Local energies for hard-core bosons on a graph of six sites and eight bonds

The bonds ⟨ij⟩ are 1–2, 2–3, 2–4, 2–5, 2–6, 3–6, 4–6, 5–6. N bosons, at most one to a site, have H = Σ [V nᵢnⱼ − t(bᵢ†bⱼ + bⱼ†bᵢ)]. Enclose the lowest eigenvalue E₀ for
  (a) N = 2; t = 2 on 1–2, 2–3, 2–4, 2–5 and 1 elsewhere; V = 1 on 2–6, −4 on 3–6, 4–6, 5–6 and 2 elsewhere
  (b) N = 2; t = 3 on 2–3, 2–4, 2–5 and 1 elsewhere; V = −2 on 2–6, 8 on 2–3, 2–4, 2–5 and −1 elsewhere
  (c) N = 2; t = 3 on 2–3, 2–4, 2–5 and 2 elsewhere; V = 1 on 1–2, 3–6, 4–6, 5–6 and 6 elsewhere

Bounds are rounded outwards (lower ones down, upper ones up). Percentages come from the rounded numbers as printed.

(a) No off-diagonal element is positive, so by Perron–Frobenius some ground state is nonnegative and has every symmetry. Up to the site permutations (3 4 5) and (3 4), the amplitudes (with their weights) are ψ₁ on 110000 (1), ψ₂ on 101000 (3), ψ₃ on 100001 (1), ψ₄ on 011000 (3), ψ₅ on 010001 (1), ψ₆ on 001100 (3), ψ₇ on 001001 (3). The weight w counts the configurations that share an amplitude. H is symmetric for the squared norm Σ wψ², and ⟨H⟩ = Σ wψ(Hψ)/Σ wψ². On the amplitudes, H acts as
  (Hψ)₁ = 2ψ₁ − 6ψ₂ − ψ₃
  (Hψ)₂ = −2ψ₁ − ψ₃ − 2ψ₄
  (Hψ)₃ = −ψ₁ − 3ψ₂ − 2ψ₅
  (Hψ)₄ = −2ψ₂ + 2ψ₄ − ψ₅ − 4ψ₆ − ψ₇
  (Hψ)₅ = −2ψ₃ − 3ψ₄ + ψ₅ − 6ψ₇
  (Hψ)₆ = −4ψ₄ − 2ψ₇
  (Hψ)₇ = −ψ₄ − 2ψ₅ − 2ψ₆ − 4ψ₇
The row sums are −5, −5, −6, −6, −10, −6, −9, so E₀ ≥ −10 (Gershgorin).

For any positive ψ, the lowest level is a weighted average of the entry-by-entry ratios Hψ/ψ, as the overlap of ψ with that nonnegative ground state shows. So the least ratio is a lower bound (Barta), while ⟨H⟩ is an upper bound. ψ = (1, 1, 1, 1, 2, 1, 2) gives Hψ = (−5, −5, −8, −8, −15, −8, −15), with ratios −5, −5, −8, −8, −7.5, −8, −7.5. The least gives E₀ ≥ −8, and ⟨H⟩ = (−5 − 15 − 8 − 24 − 30 − 24 − 90)/(1 + 3 + 1 + 3 + 4 + 3 + 12) = −196/27 ≤ −7.2592.

ψ = (4, 5, 8, 10, 20, 11, 20) gives Hψ = (−30, −36, −59, −74, −146, −80, −152), with ratios of about −7.5, −7.2, −7.375, −7.4, −7.3, −7.27, −7.6. The least gives E₀ ≥ −38/5 = −7.6, and ⟨H⟩ = (−120 − 540 − 472 − 2220 − 2920 − 2640 − 9120)/(16 + 75 + 64 + 300 + 400 + 363 + 1200) = −9016/1209 ≤ −7.4574.

ψ = (13, 16, 26, 33, 66, 36, 68) gives Hψ = (−96, −118, −193, −244, −493, −268, −509), with ratios of about −7.38, −7.375, −7.42, −7.39, −7.47, −7.44, −7.49. The least gives E₀ ≥ −509/68 ≥ −7.4853, and ⟨H⟩ = (−1248 − 5664 − 5018 − 24156 − 32538 − 28944 − 103836)/(169 + 768 + 676 + 3267 + 4356 + 3888 + 13872) ≤ −7.4605.

Hence −7.4853 ≤ E₀ ≤ −7.4605, a gap of 0.72% of the trial energy's depth below the best unsymmetrized configuration (at −4). Numerically (uncertified) E₀ ≈ −7.4608, so the lower bound has 99% of the slack.

(b) Now
  (Hψ)₁ = −ψ₁ − 9ψ₂ − ψ₃
  (Hψ)₂ = −3ψ₁ − ψ₃ − ψ₄
  (Hψ)₃ = −ψ₁ − 3ψ₂ − ψ₅
  (Hψ)₄ = −ψ₂ + 8ψ₄ − ψ₅ − 6ψ₆ − ψ₇
  (Hψ)₅ = −ψ₃ − 3ψ₄ − 2ψ₅ − 9ψ₇
  (Hψ)₆ = −6ψ₄ − 2ψ₇
  (Hψ)₇ = −ψ₄ − 3ψ₅ − 2ψ₆ − ψ₇
The row sums are −11, −5, −5, −1, −15, −8, −7, so E₀ ≥ −15.

ψ = (3, 2, 2, 2, 5, 2, 3) gives Hψ = (−23, −13, −14, −6, −45, −18, −24), with ratios of about −7.67, −6.5, −7, −3, −9, −9, −8. The least gives E₀ ≥ −9, and ⟨H⟩ = (−69 − 78 − 28 − 36 − 225 − 108 − 216)/(9 + 12 + 4 + 12 + 25 + 12 + 27) = −760/101 ≤ −7.5247.

ψ = (5, 3, 4, 4, 16, 6, 9) gives Hψ = (−36, −23, −30, −32, −129, −42, −73), with ratios of about −7.2, −7.67, −7.5, −8, −8.06, −7, −8.11. The least gives E₀ ≥ −73/9 ≥ −8.1112, and ⟨H⟩ = (−180 − 207 − 120 − 384 − 2064 − 756 − 1971)/(25 + 27 + 16 + 48 + 256 + 108 + 243) = −1894/241 ≤ −7.8589.

ψ = (16, 10, 15, 16, 70, 22, 39) gives Hψ = (−121, −79, −116, −123, −554, −174, −309), with ratios of about −7.56, −7.9, −7.73, −7.69, −7.91, −7.91, −7.92. The least gives E₀ ≥ −103/13 ≥ −7.9231, and ⟨H⟩ = (−1936 − 2370 − 1740 − 5904 − 38780 − 11484 − 36153)/(256 + 300 + 225 + 768 + 4900 + 1452 + 4563) ≤ −7.8920.

Hence −7.9231 ≤ E₀ ≤ −7.8920, a gap of 0.53% of the trial energy's depth below the best unsymmetrized configuration (at −2). Numerically E₀ ≈ −7.8935, so the lower bound has 95% of the slack.

(c) Now
  (Hψ)₁ = ψ₁ − 9ψ₂ − 2ψ₃
  (Hψ)₂ = −3ψ₁ − 2ψ₃ − 2ψ₄
  (Hψ)₃ = −2ψ₁ − 6ψ₂ − 2ψ₅
  (Hψ)₄ = −2ψ₂ + 6ψ₄ − 2ψ₅ − 6ψ₆ − 2ψ₇
  (Hψ)₅ = −2ψ₃ − 6ψ₄ + 6ψ₅ − 9ψ₇
  (Hψ)₆ = −6ψ₄ − 4ψ₇
  (Hψ)₇ = −2ψ₄ − 3ψ₅ − 4ψ₆ + ψ₇
The row sums are −10, −7, −10, −6, −11, −10, −8, so E₀ ≥ −11.

ψ = (5, 4, 6, 4, 6, 5, 5) gives Hψ = (−43, −35, −46, −36, −45, −44, −41), with ratios of about −8.6, −8.75, −7.67, −9, −7.5, −8.8, −8.2. The least gives E₀ ≥ −9, and ⟨H⟩ = (−215 − 420 − 276 − 432 − 270 − 660 − 615)/(25 + 48 + 36 + 48 + 36 + 75 + 75) = −2888/343 ≤ −8.4198.

ψ = (15, 12, 16, 12, 16, 15, 14) gives Hψ = (−125, −101, −134, −102, −134, −128, −118), with ratios of about −8.33, −8.42, −8.375, −8.5, −8.375, −8.53, −8.43. The least gives E₀ ≥ −128/15 ≥ −8.5334, and ⟨H⟩ = (−1875 − 3636 − 2144 − 3672 − 2144 − 5760 − 4956)/(225 + 432 + 256 + 432 + 256 + 675 + 588) ≤ −8.4451.

ψ = (37, 30, 40, 31, 41, 39, 36) gives Hψ = (−313, −253, −336, −262, −344, −330, −305), with ratios of about −8.46, −8.43, −8.4, −8.45, −8.39, −8.46, −8.47. The least gives E₀ ≥ −305/36 ≥ −8.4723, and ⟨H⟩ = (−11581 − 22770 − 13440 − 24366 − 14104 − 38610 − 32940)/(1369 + 2700 + 1600 + 2883 + 1681 + 4563 + 3888) ≤ −8.4463.

Hence −8.4723 ≤ E₀ ≤ −8.4463, a gap of 0.31% of the trial energy's depth below the best unsymmetrized configuration (at 0). Numerically E₀ ≈ −8.4464, so the lower bound has over 99% of the slack.